A one-dimensional mixture of one Bose gas and two Fermi gases with contact repulsion

Spinless particles fill an infinite line, with ħ = 1, total density 1 and pair potentials λc δ(x − x′). We bound the ground-state energy per particle, E, at λ = 0.05, 0.1, 0.5 and 10.

Species | Density | Mass | c with A | c with B | c with C
A (boson) | 0.2 | 1 | 3 | 1 | 2
B (fermion) | 0.1 | 4 | 1 | – | 1
C (fermion) | 0.7 | 1.25 | 2 | 1 | –

Bounds on E and e(γ) are rounded outwards (lower ones down, upper ones up). Gaps come from the printed numbers.

A Lieb–Liniger gas of density n, inverse mass μ and coupling g has the energy density μn³e(γ)/2, with γ = g/(μn). Here e rises from γ at weak coupling to π²/3, and is enclosed from its integral equation, at the unrounded γ. The lowest state of any symmetry is bosonic, so this is a lower bound for any set of species that share μ and g. Split H into such pieces, where the μ's of those that hold a species add to at most its 1/mass, and the g's of those that hold a pair to at most its λc. The pieces' energies add to a lower bound. Like fermions never meet, so their coupling counts as ∞.

λ | Piece | n | μ | g | γ | e(γ) ≥ | Energy
0.05 | ABC | 1 | 0.0082 | 0.05 | 6.10 | 1.9316 | 0.00792
0.05 | AC | 0.9 | 0.0061 | 0.05 | 9.11 | 2.2434 | 0.00499
0.05 | A | 0.2 | 0.9857 | 0.05 | 0.254 | 0.20356 | 0.00080
0.05 | B | 0.1 | 0.2418 | ∞ | ∞ | 3.2898 | 0.00040
0.05 | C | 0.7 | 0.7857 | ∞ | ∞ | 3.2898 | 0.44329
So E ≥ 0.4574.
0.1 | ABC | 1 | 0.016 | 0.1 | 6.25 | 1.9516 | 0.01561
0.1 | AC | 0.9 | 0.012 | 0.1 | 9.26 | 2.2555 | 0.00987
0.1 | A | 0.2 | 0.972 | 0.1 | 0.514 | 0.37478 | 0.00146
0.1 | B | 0.1 | 0.234 | ∞ | ∞ | 3.2898 | 0.00038
0.1 | C | 0.7 | 0.772 | ∞ | ∞ | 3.2898 | 0.43556
So E ≥ 0.4628.
0.5 | ABC | 1 | 0.082 | 0.5 | 6.10 | 1.931 | 0.0792
0.5 | AC | 0.9 | 0.057 | 0.5 | 9.75 | 2.292 | 0.0476
0.5 | A | 0.2 | 0.861 | 0.5 | 2.90 | 1.326 | 0.0046
0.5 | B | 0.1 | 0.168 | ∞ | ∞ | 3.289 | 0.0003
0.5 | C | 0.7 | 0.661 | ∞ | ∞ | 3.289 | 0.3728
So E ≥ 0.504.
10 | ABC | 1 | 0.25 | 7.3 | 29.2 | 2.883 | 0.3604
10 | AC | 0.9 | 0.55 | 12.7 | 25.7 | 2.834 | 0.5681
10 | A | 0.2 | 0.2 | 10 | 250 | 3.237 | 0.0026
So E ≥ 0.931. Unused coupling: AB 2.7, BC 2.7.

From above, a group of species shares one Lieb–Liniger wavefunction, with μ averaged over its particles and g over its pairs. Groups that overlap are independent, and add the mean field λc n n′ for each two of their species. Separate domains divide the line; n is then the density inside one, and its energy is weighted by its share.

λ | Group | Domain (share) | n | μ | g | γ | e(γ) ≤ | Energy
0.05 | A | 1 (1) | 0.2 | 1 | 0.15 | 0.750 | 0.5103 | 0.00204
0.05 | B | 1 (1) | 0.1 | 0.25 | ∞ | ∞ | 3.290 | 0.00041
0.05 | C | 1 (1) | 0.7 | 0.8 | ∞ | ∞ | 3.290 | 0.45139
Mean field adds 0.01850, so E ≤ 0.4724.
0.1 | A | 1 (1) | 0.2 | 1 | 0.3 | 1.50 | 0.8624 | 0.00345
0.1 | B | 1 (1) | 0.1 | 0.25 | ∞ | ∞ | 3.290 | 0.00041
0.1 | C | 1 (1) | 0.7 | 0.8 | ∞ | ∞ | 3.290 | 0.45139
Mean field adds 0.03700, so E ≤ 0.4923.
0.5 | A | 1 (1) | 0.2 | 1 | 1.5 | 7.50 | 2.097 | 0.0084
0.5 | B | 1 (1) | 0.1 | 0.25 | ∞ | ∞ | 3.290 | 0.0004
0.5 | C | 1 (1) | 0.7 | 0.8 | ∞ | ∞ | 3.290 | 0.4514
Mean field adds 0.1850, so E ≤ 0.646.
10 | A | 1 (0.21) | 20/21 | 1 | 30 | 31.5 | 2.911 | 0.2640
10 | B | 2 (0.07) | 10/7 | 0.25 | ∞ | ∞ | 3.290 | 0.0839
10 | C | 3 (0.72) | 35/36 | 0.8 | ∞ | ∞ | 3.290 | 0.8707
So E ≤ 1.219.

Method | λ = 0.05 | λ = 0.1 | λ = 0.5 | λ = 10
E ≥, pieces of one species (0.03 s per λ) | 0.4538 | 0.4552 | 0.460 | 0.464
E ≥, pieces of up to two species (0.05 s) | 0.4564 | 0.4610 | 0.493 | 0.844
E ≥, pieces of up to three species (0.06 s) | 0.4574 | 0.4628 | 0.504 | 0.931
E ≤, all independent | 0.4724 | 0.4923 | 0.646 | 4.165
E ≤, one group | 1.2913 | 1.2913 | 1.292 | 1.292
E ≤, all apart | 0.7159 | 0.7624 | 0.934 | 1.219
E ≤, best grouping | 0.4724 | 0.4923 | 0.646 | 1.219
best gap/upper bound | 3.2% | 6.0% | 22% | 24%